One electron on the bare nuclei of C₃H₅F₃S (SMILES FC(F)(F)CCS)

The 12 nuclei of C₃H₅F₃S are fixed by this idealized Z-matrix, in bohr and degrees:
F1
C2 F1 2.55
F3 C2 2.55 F1 108
F4 C2 2.55 F1 108 F3 −115
C5 C2 2.85 F1 111 F3 120
C6 C5 2.85 C2 110 F1 180
S7 C6 3.45 C5 111 C2 180
H8 C5 2.05 C2 109 F1 −60
H9 C5 2.05 C2 109 F1 60
H10 C6 2.05 C5 111 C2 −60
H11 C6 2.05 C5 111 C2 60
H12 S7 2.55 C6 97 C5 −65
One nonrelativistic electron in ℝ³ has H = −½Δ − Σ Zᵢ/rᵢ in atomic units. We enclose the deepest levels of this ion, C₃H₅F₃S⁶⁵⁺.

Bounds are rounded outwards (lower ones down, upper ones up). Percentages come from the printed numbers.

Near a nucleus Z, the other 11 attract by Φ + U₁ + U₂ + …, where the multipole Uₗ has the angular mean square (Mₗrˡ)²/(2l+1), so M₁ is the field. Its 1s level should be near e = −Z²/2 − Φ. Distances are shown rounded, but all sums use them unrounded.
F1: Φ = 6/2.55 + 2×9/4.13 + 6/4.45 + 6/6.93 + 16/9.66 + 2×1/4.94 + 2×1/7.51 + 1/9.71 ≈ 11.359, so e ≈ −51.859. The fields, 0.92 from C2, 0.53 from F3, 0.53 from F4, 0.30 from C5 and 7 more, combine to M₁ = 2.36; M₂ = 0.544 and M₃ = 0.152.
F3: Φ = 9/4.13 + 6/2.55 + 9/4.09 + 6/4.41 + 6/5.34 + 16/8.54 + 1/4.88 + 1/6.16 + 1/6.06 + 1/4.77 + 1/8.47 ≈ 11.952, so e ≈ −52.452. The fields, 0.92 from C2, 0.54 from F4, 0.53 from F1, 0.31 from C5 and 7 more, combine to M₁ = 2.32; M₂ = 0.504 and M₃ = 0.145.
F4: Φ = 9/4.13 + 6/2.55 + 9/4.09 + 6/4.52 + 6/5.43 + 16/8.66 + 1/6.23 + 1/5.05 + 1/4.87 + 1/6.08 + 1/9.63 ≈ 11.848, so e ≈ −52.348. The fields, 0.92 from C2, 0.54 from F3, 0.53 from F1, 0.29 from C5 and 7 more, combine to M₁ = 2.33; M₂ = 0.511 and M₃ = 0.146.
S7: Φ = 9/9.66 + 6/7.77 + 9/8.54 + 9/8.66 + 6/5.20 + 6/3.45 + 2×1/5.54 + 2×1/4.52 + 1/2.55 ≈ 7.886, so e ≈ −135.886. The fields, 0.50 from C6, 0.22 from C5, 0.15 from H12, 0.12 from F3 and 7 more, combine to M₁ = 1.27; M₂ = 0.214 and M₃ = 0.059.

Cutting space into disjoint balls and their exterior, with Neumann conditions, lowers every level. For a nucleus alone in a ball of radius d, the slopes of hydrogen's regular s and p solutions at Zd give floors, in units of Z²: S (d = 1) has its first two levels above −0.501×256 and −0.126×256; F (d = 1) has its first two levels above −0.501×81 and −0.149×81; C (d = 0.7) has no level under −0.522×36; H (d = 0.5) has no level under −3.056. In S7's ball the others attract by at most Σ Z/(distance − 1) ≈ 9/8.66 + 6/6.77 + 9/7.54 + 9/7.66 + 6/4.20 + 6/2.45 + 2×1/4.54 + 2×1/3.52 + 1/1.55, which rounds up to 9.9. The exterior's potential is harmonic, so it is lowest on some ball's surface. For each ball, here are that attraction, the floors under its first two levels, and the floor under the potential on its surface.
ball | others | first | second | surface
F1 | 15.2 | −55.8 | −27.3 | −24.2
C2 | 22.4 | −41.2 | – | −31.0
F3 | 16.0 | −56.6 | −28.1 | −25.0
F4 | 15.9 | −56.5 | −28.0 | −24.9
C5 | 18.6 | −37.4 | – | −27.2
C6 | 17.8 | −36.6 | – | −26.4
S7 | 9.9 | −138.2 | −42.2 | −25.9
H8 (the worst H) | 17.2 | −20.3 | – | −19.2
So at most 4 levels lie under ρ = −42.2, set by S7's second level, and the ground energy is at least −138.2, against −2178 for the united atom. The balls tried give no ρ a full hartree above the 1s levels of C, so those aren't enclosed.

With that count, Temple's lower bound lies about σ²/(−42.2 − e) under the energy of a trial function with variance σ². A plain 1s has σ² ≈ M₁²/Z² + 9M₂²/2Z⁴ + 45M₃²/Z⁶. The factor 1 + Σ Uₗ(1/(lZ²) + r/((l+1)Z)), over l ≤ L, cancels those multipoles and gains about 9M₁²/4Z⁴ + 15M₂²/2Z⁶ + 525M₃²/8Z⁸.
F1: σ² ≈ 2.36²/81 + 0.544²/1458 + 0.152²/11810 ≈ 0.069, and with every remainder bounded it is at most 0.070, costing 0.070/9.66 = 0.0072. Polarizing gains 0.0019 + 4.2×10⁻⁶ + 3.5×10⁻⁸, and leaves σ² ≤ 0.00033, 3.1×10⁻⁵, 2.8×10⁻⁵ for L = 1, 2, 3.
F3: σ² ≈ 2.32²/81 + 0.504²/1458 + 0.145²/11810 ≈ 0.067, and with every remainder bounded it is at most 0.067, costing 0.067/10.3 = 0.0065. Polarizing gains 0.0018 + 3.6×10⁻⁶ + 3.2×10⁻⁸, and leaves σ² ≤ 0.00029, 2.9×10⁻⁵, 2.6×10⁻⁵ for L = 1, 2, 3.
F4: σ² ≈ 2.33²/81 + 0.511²/1458 + 0.146²/11810 ≈ 0.067, and with every remainder bounded it is at most 0.068, costing 0.068/10.1 = 0.0067. Polarizing gains 0.0019 + 3.7×10⁻⁶ + 3.2×10⁻⁸, and leaves σ² ≤ 0.00030, 2.9×10⁻⁵, 2.6×10⁻⁵ for L = 1, 2, 3.
S7: σ² ≈ 1.27²/256 + 0.214²/14564 + 0.059²/372827 ≈ 0.0063, and with every remainder bounded it is at most 0.0063, costing 0.0063/93.7 = 6.7×10⁻⁵. Polarizing gains 5.5×10⁻⁵ + 2.0×10⁻⁸ + 5.3×10⁻¹¹, and leaves σ² ≤ 3.5×10⁻⁶, 3.3×10⁻⁸, 2.2×10⁻⁸ for L = 1, 2, 3.

Lehmann's method treats the 4 functions together: if (H−λ)(H−ρ) is negative on the span of m of them, m levels lie between λ and ρ. Terms between sites are bounded by Cauchy–Schwarz. This and Ritz's upper bounds take 0.5 s of interval arithmetic. The table has each level's enclosure without polarization, its widths before rounding as L grows, and the best enclosure.
level | near | L=0 | widths at L=1, 2, 3 | best | width/Φ
1 | S7 | [−135.885768, −135.885700] | 4×10⁻⁸, 3×10⁻¹⁰, 2×10⁻¹⁰ | [−135.885755433, −135.885755432] | 1×10⁻⁸%
2 | F3 | [−52.4581, −52.4515] | 3×10⁻⁵, 2×10⁻⁶, 2×10⁻⁶ | [−52.453409, −52.453406] | 3×10⁻⁵%
3 | F4 | [−52.3544, −52.3477] | 3×10⁻⁵, 2×10⁻⁶, 2×10⁻⁶ | [−52.349615, −52.349611] | 3×10⁻⁵%
4 | F1 | [−51.8663, −51.8591] | 3×10⁻⁵, 3×10⁻⁶, 2×10⁻⁶ | [−51.861054, −51.861051] | 3×10⁻⁵%

The F levels spread over at least 0.592, from F3 up to F1. To more digits F1's e is in [−51.8591272, −51.8591271], so level 4 lies between 0.00192 and 0.00193 below it. The balls' −138.2 was 1.7% too low.